Be₂⁶⁺ at a bond length of 0.9, lowest ³Σu⁺ state: a two-sided bound from Temple's inequality, with a James–Coolidge function

Electrons 1 and 2 move around two fixed nuclei on the z axis: A, of charge 4, at z = −0.45, and B, of charge 4, at z = 0.45. Electron 1's distances from them are a₁ and b₁, electron 2's are a₂ and b₂, u is the distance between the electrons, and ∇ acts on the coordinates of both. E is the lowest level that is unchanged by rotations about the axis and by reflections in planes through it, is odd in z, and is antisymmetric in 1 and 2. In atomic units, without the constant Coulomb energy between A and B,
  H = −∇²/2 + V, with V = −4/a₁ − 4/a₂ − 4/b₁ − 4/b₂ + 1/u.
The task is to bound E from both sides, without a basis set. Proved bounds are rounded outwards at each step, starting from unrounded values, and the window comes from the printed bounds.

Use the prolate spheroidal coordinates λ₁ = (a₁ + b₁)/0.9 and μ₁ = (a₁ − b₁)/0.9, let p₁ = λ₁² − μ₁², and likewise for electron 2, so that V = 1/u − 160λ₁/(9p₁) − 160λ₂/(9p₂). The state is a function of λ₁, μ₁, λ₂, μ₂ and u that is antisymmetric in 1 and 2, and odd when μ₁ and μ₂ both change sign. With Δ = ∇²,
  |∇λ₁|² = 400(λ₁² − 1)/(81p₁), |∇μ₁|² = 400(1 − μ₁²)/(81p₁), |∇u|² = 2, Δλ₁ = 800λ₁/(81p₁), Δμ₁ = −800μ₁/(81p₁), Δu = 4/u,
  ∇λ₁·∇u = (λ₁(p₁ − λ₂² − μ₂² + 400u²/81) + 2λ₂μ₁μ₂)/(2up₁),
  ∇μ₁·∇u = −(μ₁(−p₁ − λ₂² − μ₂² + 400u²/81) + 2λ₁λ₂μ₂)/(2up₁),
and likewise with 1 and 2 exchanged. The other products of gradients are 0.

Let E₁ be the next level among states of this form. On these states (H − E)(H − E₁) ≥ 0, as no level lies between. For a trial state with mean ⟨H⟩ < E₁ and variance σ² = ⟨H²⟩ − ⟨H⟩², that gives
  ⟨H⟩ − σ²/(E₁ − ⟨H⟩) ≤ E ≤ ⟨H⟩ (Temple's inequality).
E₁ may be replaced by a proved lower bound that is still above ⟨H⟩, but not by a variational estimate, which is too high. So first bound E₁ from below.

Leaving out the repulsion can only lower each level, and leaves sums of two orbital energies. The two orbitals have opposite angular momenta about the axis, and a larger angular momentum costs more. The lowest such state of this form is 1σg1σu, and every other is at least as high as 1σg2σu, 2σg1σu or 1πu1πg.

To bound the orbital energies from below, let T = (k² − ∇²)/2 for one electron, and let −U be its attraction to the nuclei. By the Birman–Schwinger principle, it has as many levels below −k²/2 as kT⁻¹U has eigenvalues above k. For one nucleus of charge Z, that operator's eigenvalues are Z/n, and its eigenfunctions are the Sturmians of shell n, which are hydrogen-like orbitals that all have the exponent k. Keep the shells n ≤ N on each nucleus, and raise its other eigenvalues to Z/(N + 1). The result is the constant 8/(N + 1) plus an operator of finite rank, whose eigenvalues come from the Sturmians' overlaps, such as (1 + kR) exp(−kR) for two 1s Sturmians a distance R apart. Solving for k, separately for each parity in x, y and z, gives these lower bounds:
  orbital | N = 1 | N = 2 | N = 3
  1σg | −18.34 | −15.02 | −14.02
  2σg | −8.01 | −6.33 | −5.41
  1σu | −17.65 | −13.69 | −12.27
  1πu | −8.01 | −6.28 | −5.93
  2σu | −8.01 | −5.43 | −4.58
  1πg | −8.01 | −4.71 | −3.94
Those for N = 3 were verified in interval arithmetic. They give −18.60 for 1σg2σu, −17.68 for 2σg1σu and −9.87 for 1πu1πg, which proves E₁ ≥ −18.6.

Now take ψ = P exp(−S), with P a polynomial and S = α(λ₁ + λ₂). Then
  Hψ = (WP + ∇S·∇P − ΔP/2) exp(−S), with W = V + ΔS/2 − |∇S|²/2.
If every term of P has a factor 1 + u/2 or u², the term P/u cancels from Hψ, which simplifies the integrals, though a triplet's exact cusp would need 1 + u/4. The variance is the mean square of Hψ/ψ − ⟨H⟩, the deviation of the local energy. The tables of regions show where that is large, but do not steer the search. Each round screens the unused terms in a fixed list of 48, with rough integrals and exponents. It shortlists the three that look best and, at random, up to three that look poorer, optimizes these more accurately, and keeps whichever gives the least σ². From round 4 on, it also keeps the runner-up, not counting near-ties, if that cuts σ² by a further 12% or so. For each state that is kept, P is optimized again after S is rounded. These rounds are only computed, and the last state is then treated rigorously.

Start with S = 2.1(λ₁ + λ₂) and P = (1 + u/2)(μ₁ − μ₂).
Then ⟨H⟩ ≈ −22.37 and σ² ≈ 29. Temple's correction is about 29/3.8 ≈ 7.6.

Round 1. Of five regions, which may overlap, these have the largest shares of the variance:
  region | probability | share of σ² | mean deviation there
  an electron within 0.1 of a nucleus | 7% | 55% | −9
  an electron over 0.5 from both nuclei | 41% | 25% | 0.6
  μ₁μ₂ < −0.4 | 34% | 59% | −4
With the parameters that minimize σ² for each shortlisted term:
  term | its coefficient | ⟨H⟩ | σ²
  u²(μ₁²μ₂ − μ₁μ₂²) | −2.3 | −23.16 | 8.53
  (1 + u/2)(λ₁μ₁³μ₂² − λ₂μ₁²μ₂³) | 1.2 | −23.20 | 10.0
  (1 + u/2)(λ₂²μ₁²μ₂ − λ₁²μ₁μ₂²) | −0.50 | −23.04 | 15.8
  u²(λ₁λ₂μ₁ − λ₁λ₂μ₂) | 2.3 | −22.86 | 18.3
  u²(μ₁³ − μ₂³) | 1.3 | −23.06 | 10.5
  u²(λ₁μ₁³ − λ₂μ₂³) | 1.3 | −23.02 | 12.4
Keep u²(μ₁²μ₂ − μ₁μ₂²). Rounded, S = 2.3(λ₁ + λ₂) and P = (1 + u/2)(μ₁ − μ₂) − 2u²(μ₁²μ₂ − μ₁μ₂²).
Then ⟨H⟩ ≈ −23.19 and σ² ≈ 8.8. Temple's correction is about 8.8/4.6 ≈ 1.9.

Round 2. Of five regions, which may overlap, these have the largest shares of the variance:
  region | probability | share of σ² | mean deviation there
  an electron within 0.1 of a nucleus | 10% | 30% | −2
  an electron over 0.5 from both nuclei | 34% | 36% | 0.1
  μ₁μ₂ < −0.4 | 58% | 30% | within ±0.05
With the parameters that minimize σ² for each shortlisted term:
  term | its coefficient | ⟨H⟩ | σ²
  u²(λ₁μ₁³ − λ₂μ₂³) | 0.71 | −23.28 | 5.30
  (1 + u/2)(λ₂²μ₁²μ₂ − λ₁²μ₁μ₂²) | −0.16 | −23.18 | 8.01
  u²(μ₁⁴μ₂ − μ₁μ₂⁴) | −0.47 | −23.18 | 8.08
  (1 + u/2)(λ₁μ₁³ − λ₂μ₂³) | 0.37 | −23.31 | 5.31
  (1 + u/2)(λ₁²μ₁³ − λ₂²μ₂³) | 0.31 | −23.32 | 4.64
Keep (1 + u/2)(λ₁²μ₁³ − λ₂²μ₂³). Rounded, S = 2.44(λ₁ + λ₂) and P = (1 + u/2)(μ₁ − μ₂ + 0.3(λ₁²μ₁³ − λ₂²μ₂³)) − 2.5u²(μ₁²μ₂ − μ₁μ₂²).
Then ⟨H⟩ ≈ −23.32 and σ² ≈ 4.6. Temple's correction is about 4.6/4.7 ≈ 0.98.

Round 3. Of five regions, which may overlap, these have the largest shares of the variance:
  region | probability | share of σ² | mean deviation there
  an electron within 0.1 of a nucleus | 10% | 30% | −0.6
  an electron over 0.5 from both nuclei | 33% | 31% | −0.4
  μ₁μ₂ < −0.4 | 59% | 32% | 0.2
With the parameters that minimize σ² for each shortlisted term:
  term | its coefficient | ⟨H⟩ | σ²
  (1 + u/2)(λ₂μ₁²μ₂ − λ₁μ₁μ₂²) | −0.65 | −23.37 | 2.78
  (1 + u/2)(μ₁²μ₂ − μ₁μ₂²) | −0.95 | −23.37 | 2.61
  (1 + u/2)(μ₁⁴μ₂³ − μ₁³μ₂⁴) | −0.36 | −23.33 | 4.21
  (1 + u/2)(μ₁⁴μ₂ − μ₁μ₂⁴) | −0.50 | −23.37 | 2.79
Keep (1 + u/2)(μ₁²μ₂ − μ₁μ₂²). Rounded, S = 2.4(λ₁ + λ₂) and P = (1 + u/2)(μ₁ − μ₂ + 0.4(λ₁²μ₁³ − λ₂²μ₂³) − 0.9(μ₁²μ₂ − μ₁μ₂²)) − 2u²(μ₁²μ₂ − μ₁μ₂²).
Then ⟨H⟩ ≈ −23.35 and σ² ≈ 2.7. Temple's correction is about 2.7/4.8 ≈ 0.56.

Round 4. Of five regions, which may overlap, these have the largest shares of the variance:
  region | probability | share of σ² | mean deviation there
  an electron within 0.1 of a nucleus | 10% | 19% | −0.3
  an electron over 0.5 from both nuclei | 32% | 46% | −0.5
  μ₁μ₂ < −0.4 | 60% | 41% | 0.4
With the parameters that minimize σ² for each shortlisted term:
  term | its coefficient | ⟨H⟩ | σ²
  (1 + u/2)(λ₁λ₂μ₁³ − λ₁λ₂μ₂³) | 0.18 | −23.38 | 2.26
  (1 + u/2)(μ₁⁴μ₂³ − μ₁³μ₂⁴) | −0.48 | −23.39 | 2.01
  (1 + u/2)(λ₂μ₁⁴μ₂ − λ₁μ₁μ₂⁴) | −0.25 | −23.39 | 1.98
  u³(μ₁³ − μ₂³) | 0.35 | −23.37 | 2.31
  u²(μ₁⁴μ₂ − μ₁μ₂⁴) | −0.88 | −23.39 | 1.78
Keep u²(μ₁⁴μ₂ − μ₁μ₂⁴). Rounded, S = 2.3(λ₁ + λ₂) and P = (1 + u/2)(μ₁ − μ₂ + 0.3(λ₁²μ₁³ − λ₂²μ₂³) − (μ₁²μ₂ − μ₁μ₂²)) − 0.5u²(μ₁²μ₂ − μ₁μ₂²) − 0.9u²(μ₁⁴μ₂ − μ₁μ₂⁴).
Then ⟨H⟩ ≈ −23.40 and σ² ≈ 1.8. Temple's correction is about 1.8/4.8 ≈ 0.38.

Round 5. Of five regions, which may overlap, these have the largest shares of the variance:
  region | probability | share of σ² | mean deviation there
  an electron within 0.1 of a nucleus | 10% | 23% | −0.6
  an electron over 0.5 from both nuclei | 34% | 46% | −0.1
  μ₁μ₂ < −0.4 | 58% | 29% | 0.1
With the parameters that minimize σ² for each shortlisted term:
  term | its coefficient | ⟨H⟩ | σ²
  (1 + u/2)(λ₁²λ₂μ₁ − λ₁λ₂²μ₂) | 0.070 | −23.41 | 1.64
  (1 + u/2)(λ₁μ₁³ − λ₂μ₂³) | 0.47 | −23.41 | 1.18
  (1 + u/2)(μ₁³ − μ₂³) | 0.27 | −23.41 | 1.27
  (1 + u/2)(λ₁λ₂μ₁³ − λ₁λ₂μ₂³) | 0.17 | −23.40 | 1.41
Keep (1 + u/2)(λ₁μ₁³ − λ₂μ₂³). Rounded, S = 2.2(λ₁ + λ₂) and P = (1 + u/2)(μ₁ − μ₂ + 0.02(λ₁²μ₁³ − λ₂²μ₂³) − 1.4(μ₁²μ₂ − μ₁μ₂²) + 0.5(λ₁μ₁³ − λ₂μ₂³)) + 0.01u²(μ₁²μ₂ − μ₁μ₂²) − u²(μ₁⁴μ₂ − μ₁μ₂⁴).
Then ⟨H⟩ ≈ −23.41 and σ² ≈ 1.2. Temple's correction is about 1.2/4.8 ≈ 0.25.

Round 6. With the parameters that minimize σ² for each shortlisted term:
  term | its coefficient | ⟨H⟩ | σ²
  u³(λ₁μ₁ − λ₂μ₂) | no gain (meaning under about 1%)
  (1 + u/2)(λ₁μ₁³μ₂² − λ₂μ₁²μ₂³) | 0.56 | −23.427 | 0.802
  (1 + u/2)(μ₁⁴μ₂³ − μ₁³μ₂⁴) | −0.48 | −23.419 | 0.856
One more, within 2% of the best, is left out of the table.
The table's best two together give σ² ≈ 0.693.
Keep (1 + u/2)(λ₁μ₁³μ₂² − λ₂μ₁²μ₂³) and (1 + u/2)(μ₁⁴μ₂³ − μ₁³μ₂⁴). Rounded, S = 2.1(λ₁ + λ₂) and P = (1 + u/2)(μ₁ − μ₂ − 0.09(λ₁²μ₁³ − λ₂²μ₂³) − 1.5(μ₁²μ₂ − μ₁μ₂²) + 0.6(λ₁μ₁³ − λ₂μ₂³) + 0.4(λ₁μ₁³μ₂² − λ₂μ₁²μ₂³) − 0.3(μ₁⁴μ₂³ − μ₁³μ₂⁴)) + 0.7u²(μ₁²μ₂ − μ₁μ₂²) − 0.6u²(μ₁⁴μ₂ − μ₁μ₂⁴).
Then ⟨H⟩ ≈ −23.427 and σ² ≈ 0.70. Temple's correction is about 0.70/4.8 ≈ 0.15.

Round 7. Of five regions, which may overlap, these have the largest shares of the variance:
  region | probability | share of σ² | mean deviation there
  an electron within 0.1 of a nucleus | 10% | 23% | −0.1
  an electron over 0.5 from both nuclei | 34% | 46% | −0.1
  μ₁μ₂ < −0.4 | 58% | 22% | 0.1
With the parameters that minimize σ² for each shortlisted term:
  term | its coefficient | ⟨H⟩ | σ²
  (1 + u/2)(λ₁μ₁ − λ₂μ₂) | 0.33 | −23.437 | 0.550
  u²(λ₂μ₁ − λ₁μ₂) | −0.053 | −23.429 | 0.674
  (1 + u/2)(λ₂μ₁²μ₂ − λ₁μ₁μ₂²) | −0.40 | −23.438 | 0.545
  (1 + u/2)(λ₁²μ₁ − λ₂²μ₂) | 0.12 | −23.440 | 0.516
The table's best two together give σ² ≈ 0.381.
Keep (1 + u/2)(λ₁²μ₁ − λ₂²μ₂) and (1 + u/2)(λ₂μ₁²μ₂ − λ₁μ₁μ₂²). Rounded, S = 2.2(λ₁ + λ₂) and P = (1 + u/2)(μ₁ − μ₂ − 0.23(λ₁²μ₁³ − λ₂²μ₂³) − 1.1(μ₁²μ₂ − μ₁μ₂²) + 0.84(λ₁μ₁³ − λ₂μ₂³) + 0.3(λ₁μ₁³μ₂² − λ₂μ₁²μ₂³) − 0.4(μ₁⁴μ₂³ − μ₁³μ₂⁴) + 0.13(λ₁²μ₁ − λ₂²μ₂) − 0.46(λ₂μ₁²μ₂ − λ₁μ₁μ₂²)) + 0.6u²(μ₁²μ₂ − μ₁μ₂²) − 0.7u²(μ₁⁴μ₂ − μ₁μ₂⁴).
Then ⟨H⟩ ≈ −23.445 and σ² ≈ 0.39. Temple's correction is about 0.39/4.8 ≈ 0.081.

Round 8. With the parameters that minimize σ² for each shortlisted term:
  term | its coefficient | ⟨H⟩ | σ²
  u²(λ₁μ₁ − λ₂μ₂) | −0.12 | −23.449 | 0.340
  (1 + u/2)(λ₁²λ₂μ₁ − λ₁λ₂²μ₂) | 0.045 | −23.446 | 0.354
  u²(μ₁ − μ₂) | −0.33 | −23.450 | 0.276
  (1 + u/2)(μ₁⁴μ₂ − μ₁μ₂⁴) | −0.24 | −23.446 | 0.325
  (1 + u/2)(μ₁³μ₂² − μ₁²μ₂³) | 0.29 | −23.447 | 0.369
The table's best two together give σ² ≈ 0.219.
Keep u²(μ₁ − μ₂) and (1 + u/2)(μ₁⁴μ₂ − μ₁μ₂⁴). Rounded, S = 2.14(λ₁ + λ₂) and P = (1 + u/2)(μ₁ − μ₂ − 0.28(λ₁²μ₁³ − λ₂²μ₂³) − 1.2(μ₁²μ₂ − μ₁μ₂²) + 0.9(λ₁μ₁³ − λ₂μ₂³) + 0.38(λ₁μ₁³μ₂² − λ₂μ₁²μ₂³) − 0.25(μ₁⁴μ₂³ − μ₁³μ₂⁴) + 0.14(λ₁²μ₁ − λ₂²μ₂) − 0.28(λ₂μ₁²μ₂ − λ₁μ₁μ₂²) − 0.24(μ₁⁴μ₂ − μ₁μ₂⁴)) + 0.3u²(μ₁²μ₂ − μ₁μ₂²) − 0.36u²(μ₁⁴μ₂ − μ₁μ₂⁴) − 0.3u²(μ₁ − μ₂).
Then ⟨H⟩ ≈ −23.450 and σ² ≈ 0.23. Temple's correction is about 0.23/4.9 ≈ 0.047.

Round 9. Of five regions, which may overlap, these have the largest shares of the variance:
  region | probability | share of σ² | mean deviation there
  an electron within 0.1 of a nucleus | 10% | 29% | within ±0.05
  an electron over 0.5 from both nuclei | 34% | 42% | −0.1
  μ₁μ₂ < −0.4 | 57% | 30% | 0.07
With the parameters that minimize σ² for each shortlisted term:
  term | its coefficient | ⟨H⟩ | σ²
  u³(λ₂μ₁ − λ₁μ₂) | 0.033 | −23.451 | 0.208
  (1 + u/2)(λ₂μ₁ − λ₁μ₂) | 0.37 | −23.452 | 0.166
  (1 + u/2)(μ₁³μ₂² − μ₁²μ₂³) | 0.58 | −23.452 | 0.173
One more, within 2% of the best, is left out of the table.
The table's best two together give σ² ≈ 0.145.
Keep (1 + u/2)(λ₂μ₁ − λ₁μ₂) and (1 + u/2)(μ₁³μ₂² − μ₁²μ₂³). Rounded, S = 2.2(λ₁ + λ₂) and P = (1 + u/2)(μ₁ − μ₂ − 0.35(λ₁²μ₁³ − λ₂²μ₂³) − 1.1(μ₁²μ₂ − μ₁μ₂²) + 1.23(λ₁μ₁³ − λ₂μ₂³) + 0.1(λ₁μ₁³μ₂² − λ₂μ₁²μ₂³) − 0.2(μ₁⁴μ₂³ − μ₁³μ₂⁴) + 0.26(λ₁²μ₁ − λ₂²μ₂) − 0.9(λ₂μ₁²μ₂ − λ₁μ₁μ₂²) − 0.36(μ₁⁴μ₂ − μ₁μ₂⁴) + 0.33(λ₂μ₁ − λ₁μ₂) + 0.55(μ₁³μ₂² − μ₁²μ₂³)) + 0.4u²(μ₁²μ₂ − μ₁μ₂²) − 0.6u²(μ₁⁴μ₂ − μ₁μ₂⁴) − 0.7u²(μ₁ − μ₂).
Then ⟨H⟩ ≈ −23.453 and σ² ≈ 0.15. Temple's correction is about 0.15/4.9 ≈ 0.031.

Round 10. With the parameters that minimize σ² for each shortlisted term:
  term | its coefficient | ⟨H⟩ | σ²
  u²(λ₂²μ₁ − λ₁²μ₂) | 0.018 | −23.452 | 0.141
  (1 + u/2)(λ₁μ₁²μ₂ − λ₂μ₁μ₂²) | −0.31 | −23.453 | 0.129
  (1 + u/2)(λ₁λ₂μ₁²μ₂ − λ₁λ₂μ₁μ₂²) | −0.31 | −23.453 | 0.113
  (1 + u/2)(μ₁³ − μ₂³) | 0.22 | −23.453 | 0.125
Keep (1 + u/2)(λ₁λ₂μ₁²μ₂ − λ₁λ₂μ₁μ₂²). Rounded, S = 2.23(λ₁ + λ₂) and P = (1 + u/2)(μ₁ − μ₂ − 0.34(λ₁²μ₁³ − λ₂²μ₂³) − 0.9(μ₁²μ₂ − μ₁μ₂²) + 1.24(λ₁μ₁³ − λ₂μ₂³) + 0.2(λ₁μ₁³μ₂² − λ₂μ₁²μ₂³) − 0.17(μ₁⁴μ₂³ − μ₁³μ₂⁴) + 0.28(λ₁²μ₁ − λ₂²μ₂) − 0.8(λ₂μ₁²μ₂ − λ₁μ₁μ₂²) − 0.43(μ₁⁴μ₂ − μ₁μ₂⁴) + 0.35(λ₂μ₁ − λ₁μ₂) + 0.71(μ₁³μ₂² − μ₁²μ₂³) − 0.3(λ₁λ₂μ₁²μ₂ − λ₁λ₂μ₁μ₂²)) + 0.9u²(μ₁²μ₂ − μ₁μ₂²) − 0.7u²(μ₁⁴μ₂ − μ₁μ₂⁴) − 0.68u²(μ₁ − μ₂).
Then ⟨H⟩ ≈ −23.453 and σ² ≈ 0.12. Temple's correction is about 0.12/4.9 ≈ 0.024.
One more round still finds a gain, but only 10 rounds were planned, so stop here.

For the last state kept, Neumann's expansion of 1/u reduces the integrals to one dimension, where they were enclosed in interval arithmetic. One term of (Hψ)² has a factor 1/u², which that expansion can't treat. It is the square of a vector's component along the line between the electrons, and where they are close it was bounded by the whole vector's square, which adds a little to the variance. The result is ⟨H⟩ ≈ −23.45318 and σ² ≤ 0.119. Temple's correction is at most 0.119/4.85 ≤ 0.0246, which proves −23.4778 ≤ E ≤ −23.4531, a window of 0.025.